Extended Bose–Hubbard model on the striped square lattice at filling 1/2

Each site of the infinite striped square lattice (rows of A sites alternate with rows of B sites) holds any number of bosons, n = b†b. An A site (1/2 of all) has 2 AA bonds and 2 AB bonds, and a B site has 2 AB bonds and 2 BB bonds.
H = −Σ_AA K_ij − 2 Σ_AB K_ij − 2 Σ_BB K_ij + (3/2) Σ_AA n_i n_j + 3 Σ_AB n_i n_j + 3 Σ_BB n_i n_j + Σ u_i, with K_ij = b_i†b_j + h.c. and u = 6n(n − 1), to which B sites add 6n.
Bound e, the lowest energy per site at mean density ⟨n⟩ = 1/2.

Bounds and percentage ranges are rounded outwards (lower ends down, upper ends up). Gaps and other percentages come from the printed numbers.

Anderson's bound writes H as a sum of overlapping cluster Hamiltonians h, each at least its lowest level. A chemical potential handles the density: replacing u by v = u + 2n shifts e by 1. Each h conserves N = Σ n, so small N can be diagonalized (levels at or near the minimum are rounded down, to certified floors). For the tail of large N, h is bounded by a sum of one-site floors, since ±K_ij ≤ n_i + n_j, and n_i n_j ≥ 0.
An AA bond has h = −K₁₂ + (3/2)n₁n₂ + (1/6)(v₁ + v₂). On |1, 1⟩, |2, 0⟩ (symmetrized) it is [13/6, −2; −2, 8/3]. For N = 0…2 the lowest levels are 0, −0.6667, 0.401. For whole n the floor is n² − (5/3)n ≥ n − 5/3 on each end, so h ≥ N − 10/3, which is at least −0.3334 from N = 3 on.
An AB bond, from A to B, has h = −2K₁₂ + 3n₁n₂ + (1/3)v₁ + ¼v₂. On |0, 2⟩, |1, 1⟩, |2, 0⟩ it is [7, −2√2, 0; −2√2, 17/3, −2√2; 0, −2√2, 16/3]. For N = 0…2 the lowest levels are 0, −0.7749, 1.833. For whole n the floor is 2n² − (10/3)n ≥ 3n − 14/3 on A and 1.5n² − 1.5n ≥ 3n − 3 on B, so h ≥ 3N − 23/3, which is at least 1.3333 from N = 3 on.
A BB bond has h = −2K₁₂ + 3n₁n₂ + ¼(v₁ + v₂). On |1, 1⟩, |2, 0⟩ (symmetrized) it is [7, −4; −4, 7]. For N = 0…2 the lowest levels are 0, −0.0001, 3. For whole n the floor is 1.5n² − 1.5n ≥ 0 on each end, so h ≥ 0 for all N.
So e ≥ −1 + 1/2 × (−0.6667) − 0.7749 + 1/2 × (−0.0001) ≥ −2.109.

For the star of bonds around an A site, let h be 0.56u − 1.84n at the centre, plus the mean of 0.17u − 0.78n − K + 1.5n n_centre over its 2 AA neighbours, plus the mean of 0.16u − 0.9n − 1.44K + 2.46n n_centre over its 2 AB neighbours. For N = 0…5 the lowest levels are 0, −2.49, −2.7867, −2.784, −2.494, −1.938, and none is below −1.148 from there to N = 12. For whole n the floor is 3.36n² − 7.64n ≥ 1.4n − 5.68 on the centre, 0.51n² − 1.4n ≥ 1.4n − 3.81 on each of 2 tips and 0.48n² − 1.17n ≥ 1.4n − 3.39 on each of 2 tips, so h ≥ 1.4N − 20.08, which is at least −1.88 from N = 13 on.
For the star of bonds around a B site, let h be 0.72u − 2.18n at the centre, plus the mean of 0.27u − 0.69n − 2.56K + 3.54n n_centre over its 2 AB neighbours, plus the mean of 0.12u − 0.23n − 2K + 3n n_centre over its 2 BB neighbours. For N = 0…6 the lowest levels are 0, −1.588, −2.129, −2.1398, −1.812, −1.185, −0.272, and none is below 0.895 from there to N = 13. For whole n the floor is 4.32n² − 6.74n ≥ 1.4n − 3.82 on the centre, 0.81n² − 2.435n ≥ 1.4n − 4.43 on each of 2 tips and 0.36n² − 1.115n ≥ 1.4n − 4.305 on each of 2 tips, so h ≥ 1.4N − 21.29, which is at least −1.69 from N = 14 on.
The stars add up to H with u replaced by u − 3.31n, so e ≥ 1.655 + 1/2 × (−2.7867) + 1/2 × (−2.1398) ≥ −0.809.

Trial states bound e from above. The best Gutzwiller product of one-site states that was found has probabilities P(0), P(1), … ≈ 0.335, 0.597, 0.066, 0.002, <0.001, … with |⟨b⟩| = 0.75 on A, and 0.749, 0.237, 0.014, <0.001, … with |⟨b⟩| = 0.51 on B. From its unrounded amplitudes, on-site energy 1.314, neighbours' interaction 1.096 and hopping −2.582 give e ≤ −0.172. Products of clusters of 2 sites, holding 1/2 of the AB bonds, give −0.266. Those of 4 sites, holding 1/2 of the AA bonds, 1/2 of the AB bonds and 1/2 of the BB bonds, give −0.310.

In the table, a cluster's bonds first have equal weights within a class, each with its share of its ends. Then each u, n, K_ij and n_i n_j gets its own weight. The chemical potential is optimized for every entry. Sectors up to the listed N are certified one by one, on symmetric states, which hold the lowest level by Perron–Frobenius. A double star is a bond and every bond that touches it. 'With all neighbours' adds every adjacent site, and all bonds among them. An asterisk means that the tail's floor is reached, so a higher N could do better. Gaps from the reweighted bounds to −0.310 are relative to T = 2.59, the size of the hopping energy in the cluster product.
clusters | sites | N ≤ | states in the largest sector | e ≥ (equal) | e ≥ (reweighted) | gap | seconds
bonds | 2, 2, 2 | 24 | 25 | −2.109 | −2.001 | 65% | 0.3
4-rings | 4 | 6 | 44 | −1.169 | −1.169 | 33% | 0.06
stars | 5, 5 | 15 | 1200 | −0.869 | −0.804 | 19% | 3
two 4-rings on one bond | 6, 6, 6 | 18 | 17017 | −0.876 | −0.770 | 18% | 17
double stars | 8, 8, 8 | 17 | 117546 | −0.788 | −0.686* | 15% | 160
bonds with all neighbours | 8, 8, 8 | 14 | 60048 | −0.836* | −0.707* | 15% | 39

For the double stars, leaving the weights of n, of u or of the bonds unoptimized gives −0.701, −0.701 or −0.759. With all weights free, also making equivalent sites agree on every P(n) up to n = 4 gives −0.674. Thus −0.674 ≤ e ≤ −0.310, and the Gutzwiller bound is too high by 5.3% to 20% of T.

With the hopping scaled by s, using reweighted stars:
s | e ≥ | Gutzwiller e ≤ | its largest |⟨b⟩|
1/4 | 0.679 | 0.751 | <0.01
1/2 | 0.390 | 0.745 | 0.32
3/4 | −0.137 | 0.410 | 0.69
5/4 | −1.543 | −0.858 | 0.76
3/2 | −2.322 | −1.600 | 0.75
2 | −3.950 | −3.176 | 0.74
As e is concave in s, the true hopping energy at s = 1 is at least (−3.95 + 0.31)/1 = −3.64 and at most (−0.31 − 0.39)/0.5 = −1.4.